Casimir bounds for spins 3/2 on a 13-site fragment of the kagome lattice

All 13 sites have spin s = 3/2. H = Σ J Sᵢ·Sⱼ over 16 bonds:
J = 2 on 3–6, 4–5, 8–9, 10–11
J = 1 on 1–2, 1–3, 2–3, 3–5, 5–6, 6–7, 7–10, 9–10, 9–11, 11–12, 11–13, 12–13
Bound E₀, the lowest of its 6.7×10⁷ energies, by splitting H into solvable pieces.

Bounds are rounded outwards (lower ones down, upper ones up). Gaps, the slack and its shares come from the printed numbers.

If H is a sum of pieces, E₀ is at least the sum of their lowest eigenvalues. S(A) sums the spins on the sites A, so S(A)² = Σ s(s+1) + 2Σ Sᵢ·Sⱼ. Two such spins of sizes a and b, coupled to c (written a ⊗ b → c), have S(A)·S(B) = [c(c+1) − a(a+1) − b(b+1)]/2. Images are under the 8 symmetries generated by (12 13), (1 2) and (1 12)(2 13)(3 11)(4 8)(5 9)(6 10).

Minimizing each bond, E₀ ≥ −12×(3/2)×(3/2 + 1) − 4×2×(3/2)×(3/2 + 1) = −75. That would need S₃·S(1,2,5,6) = −4×3.75 = −15, below its minimum −10.5.

A star is a site with some of its neighbours. A linear program shares the couplings among stars:
  S₃·S(1,2,5,6) ≥ −(3/2)×(6 + 1) = −10.5; likewise S₁₁·S(9,10,12,13)
  S₆·S(3,5,7) ≥ −(3/2)×(9/2 + 1) = −8.25; likewise S₁₀·S(7,9,11)
  S₁·S₂ ≥ −(3/2)×(3/2 + 1) = −3.75; likewise S₁₂·S₁₃
  2 S₄·S₅ ≥ −2×(3/2)×(3/2 + 1) = −7.5; likewise S₈·S₉
Pairs in several pieces get their full J: 2×1 = 2 on 3–6 (and pairs equivalent by symmetry). So E₀ ≥ −2×10.5 − 2×8.25 − 2×3.75 − 2×7.5 = −60. No weights do better: ⟨Sᵢ·Sⱼ⟩ = −3.75 on 1–2, 3–6, 4–5, 8–9, 10–11, 12–13; −2.25 on 1–3, 2–3, 3–5, 5–6, 6–7, 7–10, 9–10, 9–11, 11–12, 11–13 obeys all such inequalities at this energy. But it makes S(1,2,3)² = 11.25 + 2×(−3.75 − 2×2.25) = −5.25, below its minimum 0.75.

Adding triangles:
  0.5 S(1,2,3)² ≥ 0.5×(1/2)×(3/2) = 0.375; likewise S(11,12,13)²
  0.5 S(3,5,6)² ≥ 0.5×(1/2)×(3/2) = 0.375; likewise S(9,10,11)²
  S₆·S(3,7) ≥ −(3/2)×(3 + 1) = −6; likewise S₁₀·S(7,11)
  2 S₄·S₅ ≥ −2×(3/2)×(3/2 + 1) = −7.5; likewise S₈·S₉
Pairs in several pieces get their full J: 2×1 = 2 on 3–6 (and pairs equivalent by symmetry). Subtract the squares' s(s+1) terms, 6×3.75 = 22.5. So E₀ ≥ 2×0.375 + 2×0.375 − 2×6 − 2×7.5 − 22.5 = −48.

S(A)², S(B)² and S(A)·S(B) commute, so mixed pieces are solvable too, bonded or not:
  (7/8) S₅·S(3,4,6) + (3/16) S(3,4,6)² is least at 3/2 ⊗ 7/2 → 2: (7/8)×(−27/4) + (3/16)×(63/4) = −189/64 [2 images]
  (1/2) S(1,2,3)² ≥ (1/2)×(1/2)×(3/2) = 3/8; likewise S(11,12,13)²
  −(3/8) S₃·S(4,5) + (9/32) S(4,5)² is least at 3/2 ⊗ 1 → 5/2: −(3/8)×(3/2) + (9/32)×2 = 0 [2 images]
  (1/2) S₅·S(3,6) + (5/8) S(3,6)² is least at 3/2 ⊗ 1 → 1/2: (1/2)×(−5/2) + (5/8)×2 = 0 [2 images]
  (3/8) S₆·S(3,7) ≥ −(3/8)×(3/2)×(3 + 1) = −9/4; likewise S₁₀·S(7,11)
  −(3/8) S₆·S(4,5) + (9/32) S(4,5)² is least at 3/2 ⊗ 1 → 5/2: −(3/8)×(3/2) + (9/32)×2 = 0 [2 images]
  (5/8) S₇·S(6,10) ≥ −(5/8)×(3/2)×(3 + 1) = −15/4
Pairs in several pieces get their full J: 3/8 − 3/8 = 0 on 3–4, 4–6; 7/8 + 1/2 − 3/8 = 1 on 3–5, 5–6; 5/4 + 2×3/8 = 2 on 3–6; 7/8 + 2×9/16 = 2 on 4–5; 5/8 + 3/8 = 1 on 6–7 (and pairs equivalent by symmetry). Subtract the squares' s(s+1) terms, (71/8)×(15/4) = 1065/32. So E₀ ≥ −2×189/64 + 2×3/8 − 2×9/4 − 15/4 − 1065/32 = −747/16.

Any state's mean energy bounds E₀ from above. A collinear state with 3, 4, 7, 8, 11 down frustrates 1–2, 5–6, 9–10, 12–13 and gives −4×4.5 − 8×2.25 + 4×2.25 = −27. In a coupled state Sᵢ acts as gᵢS(A) (projection theorem), with g = 1 at first. Joining A to B adds the energy K times the product S(A)·S(B), where K = Σ J gᵢgⱼ over the bonds between them:
  S₄ with S₅, 3/2 ⊗ 3/2 → 0: product (0 − 3.75 − 3.75)/2 = −3.75, K = 2, energy −7.5.
  S₈ with S₉, 3/2 ⊗ 3/2 → 0: product (0 − 3.75 − 3.75)/2 = −3.75, K = 2, energy −7.5.
  S₁₂ with S₁₃, 3/2 ⊗ 3/2 → 1: product (2 − 3.75 − 3.75)/2 = −2.75, K = 1, energy −2.75; g scales by 1/2 and 1/2.
  S₁₀ with S(12,13), 3/2 ⊗ 1 → 5/2: product (8.75 − 3.75 − 2)/2 = 1.5, K = 0, energy 0; g scales by (3.75 + 1.5)/8.75 = 3/5 and 2/5.
  S₁ with S₂, 3/2 ⊗ 3/2 → 1: product (2 − 3.75 − 3.75)/2 = −2.75, K = 1, energy −2.75; g scales by 1/2 and 1/2.
  S(1,2) with S₆, 1 ⊗ 3/2 → 5/2: product (8.75 − 2 − 3.75)/2 = 1.5, K = 0, energy 0; g scales by (2 + 1.5)/8.75 = 2/5 and 3/5.
  S(1,2,6) with S₃, 5/2 ⊗ 3/2 → 1: product (2 − 8.75 − 3.75)/2 = −5.25, K = 2×1×(1/5) + 2×(3/5) = 1.6, energy −8.4; g scales by (8.75 − 5.25)/2 = 7/4 and −3/4.
  S(10,12,13) with S₁₁, 5/2 ⊗ 3/2 → 1: product (2 − 8.75 − 3.75)/2 = −5.25, K = 2×(3/5) + 2×1×(1/5) = 1.6, energy −8.4; g scales by (8.75 − 5.25)/2 = 7/4 and −3/4.
  S(1,2,3,6) with S(10,11,12,13), 1 ⊗ 1 → 2: product (6 − 2 − 2)/2 = 1, K = 0, energy 0; g scales by 1/2 and 1/2.
  S(1,2,3,6,10,11,12,13) with S₇, 2 ⊗ 3/2 → 1/2: product (0.75 − 6 − 3.75)/2 = −4.5, K = 2×1×(21/40) = 1.05, energy −4.725.
So E₀ ≤ −2×7.5 − 2×2.75 − 2×8.4 − 4.725 = −42.025, with S = 1/2 carried by S(1,2,3,6,7,10,11,12,13).

method | certified E₀ | relative gap to −42.989
16 bonds | ≥ −75.000 | 74%
+ 43 stars | ≥ −60.000 | 40%
+ 4 triangles | ≥ −48.000 | 12%
13 pieces as above | ≥ −46.688 | 8.6%
best mixed pieces found on pairs, ≤ 6 connected sites, stars or bicliques (0.3 s) | ≥ −46.648 | 8.5%
SDP, ⟨O†O⟩ ≥ 0 for O linear in the spins (31 moments, <0.1 s) | ≥ −50.626 | 18%
SDP, O quadratic (934 moments, 0.7 s) | ≥ −43.384 | 0.92%
collinear | ≤ −27.000 | 37%
coupled | ≤ −42.025 | 2.2%
matrix-product state (80 multiplets kept, S = 1/2, 1 s) | ≤ −42.989 | 0

Uncertified ⟨Sᵢ·Sⱼ⟩, averaged over images, in the matrix-product state (coupled state in brackets): −2.75 (−2.75) on 1–2, −1.04 (−1.05) on 1–3, −0.36 (0.00) on 3–5, −2.97 (−3.15) on 3–6, −3.68 (−3.75) on 4–5, −0.33 (0.00) on 5–6, −2.66 (−2.36) on 6–7. The last split's slack, −42.989 + 46.6875 = 3.6985, divides among its pieces by how far their means in that state (from unrounded correlations) exceed their minima:
piece | mean | minimum | share with images
0.5 S₅·S(3,6) + 0.625 S(3,6)² | 0.63 | 0 | 34%
0.5 S(1,2,3)² | 0.79 | 0.375 | 22%
0.875 S₅·S(3,4,6) + 0.1875 S(3,4,6)² | −2.60 | −189/64 | 19%
0.625 S₇·S(6,10) | −3.32 | −3.75 | 12%
0.375 S₆·S(3,7) | −2.11 | −2.25 | 8%
−0.375 S₆·S(4,5) + (9/32) S(4,5)² | 0.050 | 0 | 3%
−0.375 S₃·S(4,5) + (9/32) S(4,5)² | 0.048 | 0 | 3%
Rounding makes the shares total 101%.